Two equal rooms joined by two doors

The hard box 0 < x < 20, 0 < y < 8 has a thin hard wall at x = 10, open for 0 < y < 1 and 2 < y < 8. Bound the lowest levels of the continuum −∇².

Bounds, including those on the lowest level's shift, are rounded outwards (lower ones down, upper ones up). Gaps and the shift come from the printed numbers.

Without the wall, the first levels are 29π²/1600 = 0.1789 and 41π²/1600 = 0.252909. With the doors shut, the first is 41π²/1600 = 0.252909. At energy E, the mode sin qy with q = mπ/8 has κ = √(q² − E), and with unit value at the wall and zero at both ends, its slope drops there by D = 2κ coth 10κ.

Weinstein's method lowers the levels by relaxing ψ = 0 on the wall to the single condition ∫gψ dy = 0. Take g = 1 on (1, 1.25), 1 on (1.25, 1.75) and 3 on (1.75, 2), so that G = ∫g sin qy dy = [cos(q) + 2 cos(7q/4) − 3 cos(2q)]/q. At E = 0.198:

m | κ | D | G | G²/D ≤
1 | 0.209254i | −0.24059 | 0.88765 | −3.274
2 | 0.6472 | 1.2944 | 1.3971 | 1.508
3 | 1.091 | 2.182 | 1.325 | 0.805
4 | 1.5065 | 3.013 | 0.734 | 0.179
5 | 1.9124 | 3.825 | −0.089 | 0.003
6 | 2.314 | 4.628 | −0.772 | 0.129
7 | 2.7126 | 5.425 | −1.0365 | 0.199
8 | 3.110 | 6.220 | −0.823 | 0.109
9 | 3.506 | 7.012 | −0.298 | 0.013
10 | 3.9017 | 7.803 | 0.243 | 0.008

The later terms add at most 0.237, for a total of at most −0.084. A negative total means that the constraint removes the one level below E, so λ₁ ≥ 0.198. From above, let ψ solve −∇²ψ = Eψ in each room. Across the doors it is piecewise linear, with 0 at the ends and 0 at 0.5, 1 at 2.5 and 2 at 5. Its transform is F = [−2 sin(2q) + 8/5 sin(5q/2) + 16/15 sin(5q)]/q². At E = 0.203:

m | κ | D | F | F²D ≤
1 | 0.22088i | −0.3275 | 5.847 | −11.19
2 | 0.6433 | 1.287 | −2.069 | 5.51
3 | 1.0885 | 2.177 | −1.088 | 2.58
4 | 1.505 | 3.010 | −0.026 | 0.01
5 | 1.911 | 3.822 | −0.146 | 0.09
6 | 2.3127 | 4.625 | 0.114 | 0.07
7 | 2.7117 | 5.423 | 0.435 | 1.03
8 | 3.109 | 6.218 | 0.162 | 0.17
9 | 3.5055 | 7.011 | −0.121 | 0.11
10 | 3.901 | 7.802 | −0.120 | 0.12

The later terms add at most 0.87, for a total of at most −0.63. This has the sign of ∫|∇ψ|² − Eψ², so λ₁ ≤ 0.203. With several functions of each kind the sums become matrices, whose negative eigenvalues count the levels. The first row below starts afresh, with a constant g on each piece of wall and a single hat function in each door, and later rows subdivide these, most finely near the wall's tips. Levels that the first row already fixes to within 0.05% are left out.

functions g, ψ | λ₁ | λ₃ | λ₅ | λ₁'s gap/shift | time
1, 2 | 0.196 to 0.210 | 0.394 to 0.410 | 0.679 to 0.703 | 26% | 0.2 s
4, 5 | 0.1984 to 0.2013 | 0.3961 to 0.4002 | 0.680 to 0.694 | 5.4% | 0.2 s
8, 12 | 0.19883 to 0.19933 | 0.3965 to 0.3973 | 0.6810 to 0.6824 | 0.93% | 0.3 s
18, 27 | 0.198965 to 0.199020 | 0.3967 to 0.3969 | 0.6811 to 0.6814 | 0.10% | 0.5 s

The shift of λ₁ from the shut room is 0.05388 to 0.05395, and the table divides by the first. This shift is also the splitting from the lowest odd state, since that ignores the doors.